Weighted clusters for the spin-1 Heisenberg model in a field on a six-coordinated hexagonal net, J = (1, 0.5), h = 1.5

Spins 1 sit on an infinite six-coordinated hexagonal net. Its 3D cell has six sites (A1 to A6), and A2(1,0,0) is A2 shifted by (1,0,0) cells. Each cell's 18 bonds form two symmetry classes:
class 1, J₁ = 1: A1–A2, A1–A2(1,0,0), A1–A3, A1–A3(0,−1,0), A2–A6, A2–A6(1,1,0), A3–A4, A3–A4(1,1,0), A4–A5, A4–A5(−1,0,0), A5–A6(1,0,−1), A5–A6(1,1,−1) (making a connected net)
class 2, J₂ = 0.5: A1–A4(1,0,1), A1–A6(1,0,−1), A2–A3(0,0,1), A2–A5, A3–A5(0,0,1), A4–A6 (making chains)
H = Σ J Sᵢ·Sⱼ − h Σ Sᶻᵢ counts each bond once, with h = 1.5 and ħ = 1. Bound the ground-state energy per site, e.

Bounds are rounded outwards (lower ones down, upper ones up). Unless stated otherwise, gaps and percentages come from the printed numbers.

Let c₁, c₂ be the means of ⟨S·S⟩ over each class and m that of ⟨Sᶻ⟩ over the sites. Then e = 2c₁ + 0.5 c₂ − 1.5 m. Let each bond take the field 0.3 |J| from each end. One bond has S·S = −2, −1, 1 at total spin 0, 1, 2, and its lowest levels there are −2, −1.3, 0.4 in class 1; −1, −0.65, 0.2 in class 2. Term by term, e ≥ −2 × 2 − 1 = −5.0000.

Any state bounds e from above. These repeat a unit along the given cell vectors, perhaps with commuting or disjoint gates on top, so that interval arithmetic can evaluate them on the infinite lattice.
optimized unit | repeated by | e ≤
18 unentangled spins | (1,0,0) (0,1,0) (0,0,3) | −2.1268
18 spins with 54 commuting gates exp(−iθSᶻSᶻ), one a bond, in local axes | (1,0,0) (0,1,0) (0,0,3) | −2.3292
one 10-site and one 8-site cluster | (1,0,0) (0,1,0) (0,0,3) | −2.2292
two 10-site and one 4-site cluster joined by eight 3-site gates | (1,2,0) (1,0,0) (0,0,2) | −2.3048

For Anderson's cluster bound, spread one cell's total couplings, 12 for c₁, 3 for c₂ and −9 for m, over the matching terms in a cluster, to make an operator W. Averaged over its symmetry copies, ⟨W⟩ = 6e in the ground state, so e ≥ λ/6 for its lowest eigenvalue λ. The weights can be tuned, and other terms added with weights that cancel over equivalent places, since neither changes that average. These are five of 38 clusters tried with tuned weights, each the best trade-off of bound and simplicity in its size range, except IV, picked as a weaker contrast:
I, a class-1 bond with two of its ten neighbours: A1, A2, A3, A4(1,0,1)
II, A1 with two of its six neighbours and two further sites: A1, A2(1,0,0), A3(0,−1,0), A4(1,0,0), A6(1,0,0)
III, a pentagon with two of its 19 neighbours: A1, A2, A6, A4, A3, A5, A1(−1,0,0)
IV, A1 with four of its six neighbours and two further sites: A1, A2(1,0,0), A3(0,−1,0), A4(1,0,1), A6(1,0,−1), A4(1,0,0), A6(1,0,0)
V, A1 with four of its six neighbours and four further sites: A1, A2, A3, A4(1,0,1), A6(1,0,−1), A5, A5(0,0,1), A4, A6(1,1,0)

The table has certified lower bounds on e, with the number of free weights in brackets. The gap is from a row's best bound to the best trial state's energy, relative to that energy's magnitude, 2.3292.
cluster | sites | bonds by class | equal weights | tuned weights | added one- and two-site terms | added three-site terms | gap | seconds
I | 4 | 2+1 | −4.1480 | −3.4861 (4) | −3.4711 (15) | −3.4711 (19) | 49% | 0.2
II | 5 | 4+1 | −3.2656 | −3.2656 (3) | −3.2656 (12) | −3.2656 (16) | 40% | 0.5
III | 7 | 6+2 | −3.3295 | −2.9517 (12) | −2.7935 (79) | not run | 20% | 5
IV | 7 | 4+3 | −3.4508 | −3.1040 (5) | −2.9250 (31) | −2.9112 (95) | 25% | 11
V | 9 | 8+4 | −3.0415 | −2.8936 (8) | −2.8710 (46) | not run | 23% | 29
On III, tuned weights close 38% of the gap from −3.3295 and added one- and two-site terms 16%.

Number the sites of V from 1 to 9. Each row's terms share its weight evenly.
for | terms | equal weight | mean in a ground state of that W | tuned weight
c₁ | 1–2, 1–3 | 3 | −1.127 | 5.05
c₁ | 2–9, 3–8 | 3 | −1.227 | 3.14
c₁ | 4–7, 5–6 | 3 | −1.397 | 1.11
c₁ | 6–8, 7–9 | 3 | −1.269 | 2.7
c₂ | 1–4, 1–5 | 1.5 | −0.753 | 1.34
c₂ | 2–6, 3–7 | 1.5 | −0.705 | 1.66
m | 1 | −1 | −0.377 | −1.94
m | 2, 3 | −2 | 0.288 | −3.15
m | 4, 5 | −2 | 0.544 | −0.24
m | 6, 7 | −2 | −0.219 | −1.53
m | 8, 9 | −2 | 0.075 | −2.14
Equal weights let m be −0.377 on site 1 but 0.544 on the equivalent site 4. Tuning gives these two terms the weights −1.9 and −0.12, and both means become 0.089 in a mixture of the tuned W's lowest states. For total Sᶻ = −1, 0, 1, 2, 3, W's lowest levels are −17.2817, −17.3594, −17.3619, −17.1848, −16.6854, and no other sector goes below the least of them. With these rounded weights, interval Cholesky factorization proves W ≥ −17.3620, so e ≥ −2.8937. The table's −2.8936 comes from a separate certificate, with the weights tuned to seven decimals.

That optimum still tells apart operators that the lattice makes equivalent. Added terms equalize the sets (a), (b) and (c) in turn, each the best of up to four tried, using five of the 38 further free weights.
set | added terms | mean just before its turn | weight
(a) | Sᶻ₁(Sᶻ₂)², Sᶻ₁(Sᶻ₃)² | 0.030 | 0.16
(a) | (Sᶻ₃)²Sᶻ₈, (Sᶻ₂)²Sᶻ₉ | 0.028 | 0.82
(a) | (Sᶻ₅)²Sᶻ₆, (Sᶻ₄)²Sᶻ₇ | −0.067 | −0.73
(a) | (Sᶻ₆)²Sᶻ₈, (Sᶻ₇)²Sᶻ₉ | 0.0002 | −0.25
(b) | Sᶻ₁Sᶻ₆, Sᶻ₁Sᶻ₇ | 0.070 | 0.89
(b) | Sᶻ₂Sᶻ₈, Sᶻ₃Sᶻ₉ | 0.007 | −0.89
(c) | SˣSˣ + SʸSʸ on 1–6, 1–7 | 0.153 | 0.81
(c) | SˣSˣ + SʸSʸ on 2–8, 3–9 | 0.042 | −0.81
The eleven earlier weights are now 5.88, 2.97, 1.23, 1.92, 1.65, 1.35, −2.39, −2.79, −0.65, −1.09, −2.08. With this rounding, W ≥ −17.2490, so e ≥ −2.8749, a gain of 0.0188. With unrounded weights, the three steps bring 51.2%, 10.3% and 38.5% of the gain. The table's −2.8710 comes from a separate certificate, with all 46 free weights tuned to seven decimals.

The best lower bound is the table's entry for III with added one- and two-site terms, whose certificate isn't printed. So −2.7935 ≤ e ≤ −2.3292, which is 0.2024 to 0.6667 below the unentangled state's −2.1268.
uncertified mean | optimum of cluster III | best trial state | difference × coefficient in e
c₁ | −1.0722 | −0.8340 | 0.4764
c₂ | −0.9253 | −0.8722 | 0.0266
m | 0.1243 | 0.1500 | −0.0386
The last column adds up to 0.4644, which differs from cluster III's gap of 0.4643 owing to rounding.

Retuning cluster III, without added terms, at other values of h gives these bounds, beside its uncertified means:
h | e ≥ | c₁ | c₂ | m
0 | −2.8767 | −1.18 | −1.03 | 0.00
0.5 | −2.8851 | −1.18 | −1.03 | 0.03
1 | −2.9098 | −1.16 | −1.03 | 0.07
2 | −3.0131 | −1.11 | −1.02 | 0.14
2.5 | −3.0888 | −1.08 | −1.01 | 0.17
3.5 | −3.3067 | −0.95 | −0.92 | 0.27
Used as a trial state at another h, the original ground state has energy e + (−m)(h − 1.5), which can't be below that row's bound. Since e ≤ −2.3292, h = 3.5 gives m ≤ (−3.3067 + 2.3292)/(−2) ≤ 0.489 and h = 0 gives m ≥ (−2.8767 + 2.3292)/1.5 ≥ −0.365.